A correlation in the hard-core lattice gas on the square lattice with two types of bond

The infinite square lattice has sites A and B in each cell (x,y). With a bare letter meaning cell 0, the bonds of type 1 are the translates of A–B, A–B(−1,0) and A–B(0,−1); those of type 2 are the translates of A–B(−1,−1). Each site holds n = 0 or 1 particles. The Boltzmann weight has a factor (1 − nᵢnⱼ) for each bond of type 1, 5^(nᵢnⱼ) for each bond of type 2 and (1/6)^nᵢ for each site. Bound ⟨nᵢnⱼ⟩ on sites A and B(−1,−1), averaged over the lattice's symmetries, in any periodic Gibbs state.

Bounds are rounded outwards (lower ones down, upper ones up), and the gaps between them come from the printed numbers.

Averaging over lattice symmetries keeps a state Gibbs. In a Gibbs state any finite set of free sites has Boltzmann probabilities given its boundary (the Dobrushin–Lanford–Ruelle equations), but the boundary's distribution is unknown. So any quantity's average lies between its least and greatest conditional mean, and terms that average to zero by symmetry may be added to it first. The tables give these conditional means, with one boundary state for each distinct row of means, and in each ⟨X⟩ is the wanted average. Boundary states that break an exclusion, or leave the free sites no allowed state, cannot occur and are left out.

Let site 0 = A be free, with the boundary 1 = B, 2 = B(−1,0), 3 = B(0,−1), 4 = B(−1,−1). Take X = n₀n₄, Y = n₀, V = n₄ and W = n₁. By symmetry ⟨Y⟩ = ⟨V⟩ and ⟨Y⟩ = ⟨W⟩.
boundary | odds 0:1 | X | Y | V | W | X + (5/8)(Y − V) − (1/13)(Y − W)
0000 | 6:1 | 0 | 1/7 | 0 | 0 | 0.078
0001 | 6:5 | 5/11 | 5/11 | 1 | 0 | 45/572
0010 | 1:0 | 0 | 0 | 0 | 0 | 0
0011 | 1:0 | 0 | 0 | 1 | 0 | −0.625
1000 | 1:0 | 0 | 0 | 0 | 1 | 0.077
1001 | 1:0 | 0 | 0 | 1 | 1 | −0.548
X is least at 0000, 0010 and three other rows, so ⟨X⟩ ≥ 0. X + (5/8)(Y − V) − (1/13)(Y − W) is greatest at 0001, so ⟨X⟩ ≤ 45/572.

Let sites 0 = B(−1,−1) and 1 = A be free, with the boundary 2 = A(−1,−1), 3 = A(0,−1), 4 = A(−1,0), 5 = B, 6 = B(−1,0), 7 = B(0,−1). Take X = n₀n₁, Y = (n₀ + n₁)/2, V = (n₂ + n₃ + n₄ + n₅ + n₆ + n₇)/6 and W = (n₂ + n₅)/2. By symmetry ⟨Y⟩ = ⟨V⟩ and ⟨Y⟩ = ⟨W⟩.
boundary | odds 00:01:10:11 | X | Y | V | W | X − (4/13)(Y − V) | X − (1/5)(Y − V) + (1/15)(Y − W)
000000 | 36:6:6:5 | 5/53 | 11/53 | 0 | 0 | 0.030 | 1/15
000001 | 6:0:1:0 | 0 | 1/14 | 1/6 | 0 | 8/273 | 0.024
000011 | 6:0:1:0 | 0 | 1/14 | 1/3 | 0 | 0.081 | 0.057
000100 | 6:0:1:0 | 0 | 1/14 | 1/6 | 1/2 | 8/273 | −0.010
000101 | 6:0:1:0 | 0 | 1/14 | 1/3 | 1/2 | 0.081 | 0.024
000111 | 6:0:1:0 | 0 | 1/14 | 1/2 | 1/2 | 0.132 | 0.057
001001 | 1:0:0:0 | 0 | 0 | 1/3 | 0 | 0.103 | 1/15
001100 | 1:0:0:0 | 0 | 0 | 1/3 | 1/2 | 0.103 | 0.033
001101 | 1:0:0:0 | 0 | 0 | 1/2 | 1/2 | 0.154 | 1/15
100100 | 1:0:0:0 | 0 | 0 | 1/3 | 1 | 0.103 | 0
100101 | 1:0:0:0 | 0 | 0 | 1/2 | 1 | 0.154 | 0.033
100111 | 1:0:0:0 | 0 | 0 | 2/3 | 1 | 0.205 | 1/15
X − (4/13)(Y − V) is least at 000001 and 000100, so ⟨X⟩ ≥ 8/273. X − (1/5)(Y − V) + (1/15)(Y − W) is greatest at 000000, 001001 and two other rows, so ⟨X⟩ ≤ 1/15.

Let sites 0 = B(−1,0) and 1 = A be free, with the boundary 2 = A(−1,0), 3 = A(−1,1), 4 = A(0,1), 5 = B, 6 = B(0,−1), 7 = B(−1,−1). Take X = (n₀n₄ + n₁n₇)/2, Y = (n₀ + n₁)/2, V = (n₄ + n₇)/2 and W = (n₂ + n₅)/2. By symmetry ⟨Y⟩ = ⟨V⟩ and ⟨Y⟩ = ⟨W⟩.
boundary | odds 00:01:10 | X | Y | V | W | X + (5/9)(Y − V) − (1/18)(Y − W)
000000 | 6:1:1 | 0 | 1/8 | 0 | 0 | 0.063
000001 | 6:5:1 | 5/24 | 1/4 | 1/2 | 0 | 0.056
000010 | 6:0:1 | 0 | 1/14 | 0 | 0 | 0.036
000011 | 6:0:1 | 0 | 1/14 | 1/2 | 0 | −0.242
000100 | 6:0:1 | 0 | 1/14 | 0 | 1/2 | 4/63
000101 | 6:0:1 | 0 | 1/14 | 1/2 | 1/2 | −0.214
001001 | 6:5:5 | 5/16 | 5/16 | 1 | 0 | −0.087
001010 | 6:0:5 | 5/22 | 5/22 | 1/2 | 0 | 0.063
001011 | 6:0:5 | 5/22 | 5/22 | 1 | 0 | −0.215
010010 | 1:0:0 | 0 | 0 | 0 | 0 | 0
010011 | 1:0:0 | 0 | 0 | 1/2 | 0 | −0.278
010100 | 1:0:0 | 0 | 0 | 0 | 1/2 | 0.028
010101 | 1:0:0 | 0 | 0 | 1/2 | 1/2 | −0.250
011011 | 1:0:0 | 0 | 0 | 1 | 0 | −0.556
100100 | 1:0:0 | 0 | 0 | 0 | 1 | 0.056
X is least at 000000, 000010 and nine other rows, so ⟨X⟩ ≥ 0. X + (5/9)(Y − V) − (1/18)(Y − W) is greatest at 000100, so ⟨X⟩ ≤ 4/63.

Using every such identity gives a linear program for the boundary states' probabilities. Each row below adds one set of free sites, which replaces any that it contains. Gaps are relative to |⟨nᵢnⱼ⟩|, which is 0.0416 at the last row's midpoint.
region added | unknowns | ⟨nᵢnⱼ⟩ ≥ | ⟨nᵢnⱼ⟩ ≤ | gap | time
each single site | 12 | 0.000 | 0.067 | 161% | <0.01 s
B(−1,−1), A | 14 | 0.033 | 0.067 | 82% | <0.01 s
A, B | 38 | 0.033 | 0.055 | 53% | 0.01 s
B(−1,0), A | 59 | 0.033 | 0.051 | 43% | 0.03 s
B(−1,0), A, A(0,1) | 96 | 0.0375 | 0.0440 | 16% | 0.04 s
A, B, A(0,1) | 168 | 0.0383 | 0.0437 | 13% | 0.1 s
B(−1,−1), B(−1,0), A, A(0,1) | 174 | 0.0387 | 0.0428 | 9.9% | 0.08 s
A, B, A(1,0), A(0,1), A(1,1) | 222 | 0.0391 | 0.0427 | 8.7% | 0.09 s
B(−1,0), A, B, A(1,0), A(0,1), A(1,1) | 288 | 0.0404 | 0.0427 | 5.5% | 0.4 s
B(0,−1), B(−1,0), A, B, A(1,0), A(0,1), A(1,1) | 198 | 0.0404 | 0.0427 | 5.5% | 0.3 s

In row 10, the range is [0.0000, 0.0860] from one region and its own symmetries alone, [0.0385, 0.0435] with identities between single sites and [0.0404, 0.0427] with those between pairs. The largest shifts, in total variation, that each neighbour alone can cause in a site's distribution sum to as much as 3×5/11 + 24/77 ≈ 1.68, so Dobrushin's criterion does not apply. With the weight 5^(nᵢnⱼ) changed to w^(nᵢnⱼ), row 10 gives [0.0194, 0.0198] at w = 2, [0.0273, 0.0282] at w = 3, [0.0556, 0.0603] at w = 8 and [0.0789, 0.0897] at w = 15.